A sum of squares for free fermions on a square with a triangular roof

The c are fermion operators, and n = c†c. There are N particles. Enclose the lowest eigenvalue E₀ of
  (a) H = −(c†₁c₂ + c†₁c₄ + c†₁c₅ + c†₂c₃ + c†₂c₅ + c†₃c₄ + h.c.); N = 2
  (b) H = −3n₃ − 3n₄ − n₅ − (c†₁c₂ + c†₁c₄ + c†₁c₅ + c†₂c₃ + c†₂c₅ + c†₃c₄ + h.c.); N = 3

Bounds are rounded outwards (lower ones down, upper ones up). Unless stated otherwise, percentages come from the rounded numbers as printed.

(a) The aim is to write the energy as a constant plus squares A†A, whose means cannot be negative. H is unchanged by complex conjugation and the site permutation (1 2)(3 4). Average the ground state over the group that these generate, and write ≃ between operators that then have equal means. Then H ≃ −2c†₁c₂ − 4c†₁c₄ − 4c†₁c₅ − 2c†₃c₄. Take
  A₁ = 5c₁ − 5c₂ + 5c₃ − 6c₄
    A₁†A₁ = 25n₁ + 25n₂ + 25n₃ + 36n₄ − (25c†₁c₂ − 25c†₁c₃ + 30c†₁c₄ + 25c†₂c₃ − 30c†₂c₄ + 30c†₃c₄ + h.c.) ≃ 50n₁ + 61n₃ − 50c†₁c₂ + 110c†₁c₃ − 110c†₁c₄ − 60c†₃c₄
  A₂ = 10c₁ + 2c₂ − 5c₃ − 9c₅
    A₂†A₂ = 100n₁ + 4n₂ + 25n₃ + 81n₅ + (20c†₁c₂ − 50c†₁c₃ − 90c†₁c₅ − 10c†₂c₃ − 18c†₂c₅ + 45c†₃c₅ + h.c.) ≃ 104n₁ + 25n₃ + 81n₅ + 40c†₁c₂ − 100c†₁c₃ − 20c†₁c₄ − 216c†₁c₅ + 90c†₃c₅
  A₃ = 4c†₁ + 4c†₂ + 2c†₃ + 3c†₄ + 3c†₅
    A₃†A₃ = 54 − 16n₁ − 16n₂ − 4n₃ − 9n₄ − 9n₅ − (16c†₁c₂ + 8c†₁c₃ + 12c†₁c₄ + 12c†₁c₅ + 8c†₂c₃ + 12c†₂c₄ + 12c†₂c₅ + 6c†₃c₄ + 6c†₃c₅ + 9c†₄c₅ + h.c.) ≃ 54 − 32n₁ − 13n₃ − 9n₅ − 32c†₁c₂ − 40c†₁c₃ − 40c†₁c₄ − 48c†₁c₅ − 12c†₃c₄ − 30c†₃c₅
  (Σn − 2) ≃ −2 + 2n₁ + 2n₃ + n₅, whose mean is 0
Let W = 2A₁†A₁ + A₂†A₂ + 3A₃†A₃ − 54(Σn − 2), and compare it with the energy term by term:
operator | coefficient in W | in 90H
c†₁c₂ | 2·(−50) + 40 + 3·(−32) = −156 | −180
c†₁c₄ | 2·(−110) − 20 + 3·(−40) = −360 | −360
c†₁c₅ | −216 + 3·(−48) = −360 | −360
c†₃c₄ | 2·(−60) + 3·(−12) = −156 | −180
n₁ | 2·50 + 104 + 3·(−32) − 54·2 = 0 | 0
c†₁c₃ | 2·110 − 100 + 3·(−40) = 0 | 0
n₃ | 2·61 + 25 + 3·(−13) − 54·2 = 0 | 0
c†₃c₅ | 90 + 3·(−30) = 0 | 0
n₅ | 81 + 3·(−9) − 54 = 0 | 0
1 | 3·54 − 54·(−2) = 270 | 0
So 90H ≃ W − 270 − 24c†₁c₂ − 24c†₃c₄. As ⟨W⟩ ≥ 0 and products of n's have means in [0, 1] and the other terms in [−½, ½], E₀ ≥ (−270 − 12 − 12)/90 = −49/15 ≥ −3.2667.

For an upper bound, take the state (unnormalized; a ket lists its sites' occupations, and its own creation operators stand in the order of those sites):
  2|10100⟩ + 2|10010⟩ − |10001⟩ + 2|01100⟩ + 2|01010⟩ − |01001⟩ − 2|00101⟩ − 2|00011⟩ on sites 1, 2, 3, 4 and 5, with ⟨c†₁c₂⟩ = 9/26, ⟨c†₁c₄⟩ = ⟨c†₂c₃⟩ = 1/13, ⟨c†₁c₅⟩ = ⟨c†₂c₅⟩ = 4/13, ⟨c†₃c₄⟩ = 6/13
This gives −2·(9/26) − 4·(1/13) − 4·(4/13) − 2·(6/13) = −41/13 from the hopping. So ⟨H⟩ = −41/13 ≤ −3.1538.

Hence −3.2667 ≤ E₀ ≤ −3.1538, a gap of 3.6% of the energy that the trial state gains by hopping (3.154). Numerically (uncertified) E₀ ≈ −3.1701, so the lower bound has 86% of the slack. Of the unrounded lower bound's slack in the ground state, in shares rounded to add up, the squares in turn hold 11%, 7%, 19%, and the leftover terms 63%.

(b) Average as before. Then H ≃ −6n₃ − n₅ − 2c†₁c₂ − 4c†₁c₄ − 4c†₁c₅ − 2c†₃c₄. Take
  A₁ = 10c₁ − 2c₂ + c₃ − 3c₄ − 5c₅
    A₁†A₁ = 100n₁ + 4n₂ + n₃ + 9n₄ + 25n₅ − (20c†₁c₂ − 10c†₁c₃ + 30c†₁c₄ + 50c†₁c₅ + 2c†₂c₃ − 6c†₂c₄ − 10c†₂c₅ + 3c†₃c₄ + 5c†₃c₅ − 15c†₄c₅ + h.c.) ≃ 104n₁ + 10n₃ + 25n₅ − 40c†₁c₂ + 32c†₁c₃ − 64c†₁c₄ − 80c†₁c₅ − 6c†₃c₄ + 20c†₃c₅
  A₂ = 3c†₁ + 3c†₂ + 7c†₃ + 9c†₄ + 2c†₅
    A₂†A₂ = 152 − 9n₁ − 9n₂ − 49n₃ − 81n₄ − 4n₅ − (9c†₁c₂ + 21c†₁c₃ + 27c†₁c₄ + 6c†₁c₅ + 21c†₂c₃ + 27c†₂c₄ + 6c†₂c₅ + 63c†₃c₄ + 14c†₃c₅ + 18c†₄c₅ + h.c.) ≃ 152 − 18n₁ − 130n₃ − 4n₅ − 18c†₁c₂ − 96c†₁c₃ − 96c†₁c₄ − 24c†₁c₅ − 126c†₃c₄ − 64c†₃c₅
  (Σn − 3) ≃ −3 + 2n₁ + 2n₃ + n₅, whose mean is 0
Let W = 3A₁†A₁ + A₂†A₂ − 147(Σn − 3):
operator | in W | in 72H
c†₁c₂ | 3·(−40) − 18 = −138 | −144
c†₁c₄ | 3·(−64) − 96 = −288 | −288
c†₁c₅ | 3·(−80) − 24 = −264 | −288
c†₃c₄ | 3·(−6) − 126 = −144 | −144
n₃ | 3·10 − 130 − 147·2 = −394 | −432
n₅ | 3·25 − 4 − 147 = −76 | −72
n₁ | 3·104 − 18 − 147·2 = 0 | 0
c†₁c₃ | 3·32 − 96 = 0 | 0
c†₃c₅ | 3·20 − 64 = −4 | 0
1 | 152 − 147·(−3) = 593 | 0
So 72H ≃ W − 593 − 38n₃ + 4n₅ − 6c†₁c₂ − 24c†₁c₅ + 4c†₃c₅. Thus E₀ ≥ (−593 − 38 − 3 − 12 − 2)/72 = −9.

For an upper bound, take the state:
  |11100⟩ + |11010⟩ + 3|10110⟩ − |10101⟩ + 3|01110⟩ + |01011⟩ + 4|00111⟩ on sites 1, 2, 3, 4 and 5, with ⟨c†₁c₂⟩ = 9/38, ⟨c†₁c₄⟩ = ⟨c†₂c₃⟩ = 7/38, ⟨c†₁c₅⟩ = ⟨c†₂c₅⟩ = 13/38, ⟨c†₃c₄⟩ = 1/38, ⟨n₃⟩ = ⟨n₄⟩ = 18/19, ⟨n₅⟩ = 9/19
This gives −2·(9/38) − 4·(7/38) − 4·(13/38) − 2·(1/38) = −50/19 from the hopping and −6·(18/19) − 9/19 = −117/19 from the site terms. So ⟨H⟩ = −167/19 ≤ −8.7894.

Hence −9 ≤ E₀ ≤ −8.7894, a gap of 8.0% of the energy that the trial state gains by hopping (2.632). Numerically E₀ ≈ −8.8317, so the lower bound has 80% of the slack. The squares hold 3%, 1%, and the leftover terms 96%.